Anticommutation bounds for the Kitaev–Ising model on an octagonal prism

With Pauli matrices X, Y, Z on 16 sites, H is the sum of
−ZᵢZⱼ − XᵢXⱼ on i–j = 1–2, 3–4, 5–13, 6–14, 7–8, 9–10, 11–12, 15–16
−ZᵢZⱼ − YᵢYⱼ on i–j = 1–8, 2–10, 3–11, 4–12, 5–6, 7–15, 9–16, 13–14
−2ZᵢZⱼ on i–j = 1–9, 2–3, 4–5, 6–7, 8–16, 10–11, 12–13, 14–15
Bound its lowest eigenvalue E₀.

Bounds, including those on the stars' eigenvalues, are rounded outwards (lower ones down, upper ones up). Percentages come from the printed bounds.

The 40 terms alone give E₀ ≥ −32×1 − 8×2 = −48. If strings P anticommute in pairs, (Σ cP)² = Σ c². Split H into such groups, and add up their minima:
  −X₁X₂ − Y₂Y₁₀ − 2Z₂Z₃ ≥ −√6
  −X₃X₄ − Y₄Y₁₂ − 2Z₄Z₅ ≥ −√6
  −X₅X₁₃ − Y₁₃Y₁₄ − 2Z₁₂Z₁₃ ≥ −√6
  −X₆X₁₄ − Y₅Y₆ − 2Z₆Z₇ ≥ −√6
  −X₇X₈ − Y₁Y₈ − 2Z₈Z₁₆ ≥ −√6
  −X₉X₁₀ − Y₉Y₁₆ − 2Z₁Z₉ ≥ −√6
  −X₁₁X₁₂ − Y₃Y₁₁ − 2Z₁₀Z₁₁ ≥ −√6
  −X₁₅X₁₆ − Y₇Y₁₅ − 2Z₁₄Z₁₅ ≥ −√6
  the 16 terms left, one by one, ≥ −16
So E₀ ≥ −16×1 − 8×√6 ≥ −35.596.

Halving some terms between two groups does better:
  −Z₁Z₂ − 0.5Y₂Y₁₀ ≥ −√1.25
  −0.5X₁X₂ − Z₁Z₈ ≥ −√1.25
  −0.5X₁X₂ − 0.5Y₁Y₈ − 2Z₁Z₉ ≥ −√4.5
  −Z₃Z₄ − 0.5Y₃Y₁₁ ≥ −√1.25
  −0.5X₃X₄ − 0.5Y₃Y₁₁ − 2Z₂Z₃ ≥ −√4.5
  −0.5X₃X₄ − Z₄Z₁₂ ≥ −√1.25
  −Z₅Z₁₃ − 0.5Y₁₃Y₁₄ ≥ −√1.25
  −0.5X₅X₁₃ − Z₅Z₆ ≥ −√1.25
  −0.5X₅X₁₃ − 0.5Y₅Y₆ − 2Z₄Z₅ ≥ −√4.5
  −Z₆Z₁₄ − 0.5Y₅Y₆ ≥ −√1.25
  −0.5X₆X₁₄ − Z₁₃Z₁₄ ≥ −√1.25
  −0.5X₆X₁₄ − 0.5Y₁₃Y₁₄ − 2Z₁₄Z₁₅ ≥ −√4.5
  −Z₇Z₈ − 0.5Y₁Y₈ ≥ −√1.25
  −0.5X₇X₈ − Z₇Z₁₅ ≥ −√1.25
  −0.5X₇X₈ − 0.5Y₇Y₁₅ − 2Z₆Z₇ ≥ −√4.5
  −Z₉Z₁₀ − 0.5Y₉Y₁₆ ≥ −√1.25
  −0.5X₉X₁₀ − Z₂Z₁₀ ≥ −√1.25
  −0.5X₉X₁₀ − 0.5Y₂Y₁₀ − 2Z₁₀Z₁₁ ≥ −√4.5
  −Z₁₁Z₁₂ − 0.5Y₄Y₁₂ ≥ −√1.25
  −0.5X₁₁X₁₂ − Z₃Z₁₁ ≥ −√1.25
  −0.5X₁₁X₁₂ − 0.5Y₄Y₁₂ − 2Z₁₂Z₁₃ ≥ −√4.5
  −Z₁₅Z₁₆ − 0.5Y₇Y₁₅ ≥ −√1.25
  −0.5X₁₅X₁₆ − Z₉Z₁₆ ≥ −√1.25
  −0.5X₁₅X₁₆ − 0.5Y₉Y₁₆ − 2Z₈Z₁₆ ≥ −√4.5
So E₀ ≥ −16×√1.25 − 8×√4.5 ≥ −34.860.

Or split H into stars, each with half of each of one site's bonds. Their lowest eigenvalues are at least −2.159 for {1…16}, so E₀ ≥ −34.544.

From above, take a stabilizer state with Z₁Z₂ = Z₃Z₄ = Z₅Z₁₃ = Z₆Z₁₄ = Z₇Z₈ = Z₉Z₁₀ = Z₁₁Z₁₂ = Z₁₅Z₁₆ = Z₁Z₈ = Z₂Z₁₀ = Z₃Z₁₁ = Z₅Z₆ = Z₇Z₁₅ = Z₂Z₃ = Z₄Z₅ = +1. Then Z₄Z₁₂ = Z₃Z₄·Z₁₁Z₁₂·Z₃Z₁₁ = +1, Z₉Z₁₆ = Z₁Z₂·Z₇Z₈·Z₉Z₁₀·Z₁₅Z₁₆·Z₁Z₈·Z₂Z₁₀·Z₇Z₁₅ = +1, Z₁₃Z₁₄ = Z₅Z₁₃·Z₆Z₁₄·Z₅Z₆ = +1, Z₁Z₉ = Z₁Z₂·Z₉Z₁₀·Z₂Z₁₀ = +1, Z₆Z₇ = Z₁Z₂·Z₃Z₄·Z₇Z₈·Z₁Z₈·Z₅Z₆·Z₂Z₃·Z₄Z₅ = +1, Z₈Z₁₆ = Z₇Z₈·Z₁₅Z₁₆·Z₇Z₁₅ = +1, Z₁₀Z₁₁ = Z₂Z₁₀·Z₃Z₁₁·Z₂Z₃ = +1, Z₁₂Z₁₃ = Z₃Z₄·Z₅Z₁₃·Z₁₁Z₁₂·Z₃Z₁₁·Z₄Z₅ = +1 and Z₁₄Z₁₅ = Z₁Z₂·Z₃Z₄·Z₆Z₁₄·Z₇Z₈·Z₁Z₈·Z₅Z₆·Z₇Z₁₅·Z₂Z₃·Z₄Z₅ = +1. The other 16 terms average 0, as each anticommutes with one of these (X₁X₂ with Z₁Z₈, X₃X₄ with Z₃Z₁₁, X₅X₁₃ with Z₅Z₆, X₆X₁₄ with Z₅Z₆, X₇X₈ with Z₁Z₈, X₉X₁₀ with Z₂Z₁₀, X₁₁X₁₂ with Z₃Z₁₁, X₁₅X₁₆ with Z₇Z₁₅, …). So E₀ ≤ −8×2 − 16×1 = −32.

A Lanczos vector on 65,536 states certifies E₀ ≤ −33.34107. Relative to that upper bound, the groups are 4.6% off, the stars 3.6% and the stabilizer state 4.0%. A moment bound minimizes ⟨H⟩ requiring only ⟨O†O⟩ ≥ 0, for O in the span of 1 and:
  the 48 single Paulis (112 moments after symmetry): no gain over −48
  the 40 terms, knowing only which anticommute (Lovász): E₀ ≥ −34.553, 3.6% off
  the terms, with their true products (413 moments): E₀ ≥ −34.481, 3.4% off
  + all strings on a site or bond (1396 moments, 1 s): E₀ ≥ −33.670, 0.99% off
  + products of touching terms (3418 moments, 14 s): E₀ ≥ −33.362, 0.063% off

Uncertified means of each type of term:
term | Lovász | last relaxation | a ground state
ZZ on 1–2, 3–4, 5–13, … | 0.952 | 0.969 | 0.971
XX | 0.306 | 0.173 | 0.168
ZZ on 1–8, 2–10, 3–11, … | 0.952 | 0.970 | 0.972
YY | 0.306 | 0.174 | 0.169
ZZ on 1–9, 2–3, 4–5, … | 0.902 | 0.942 | 0.944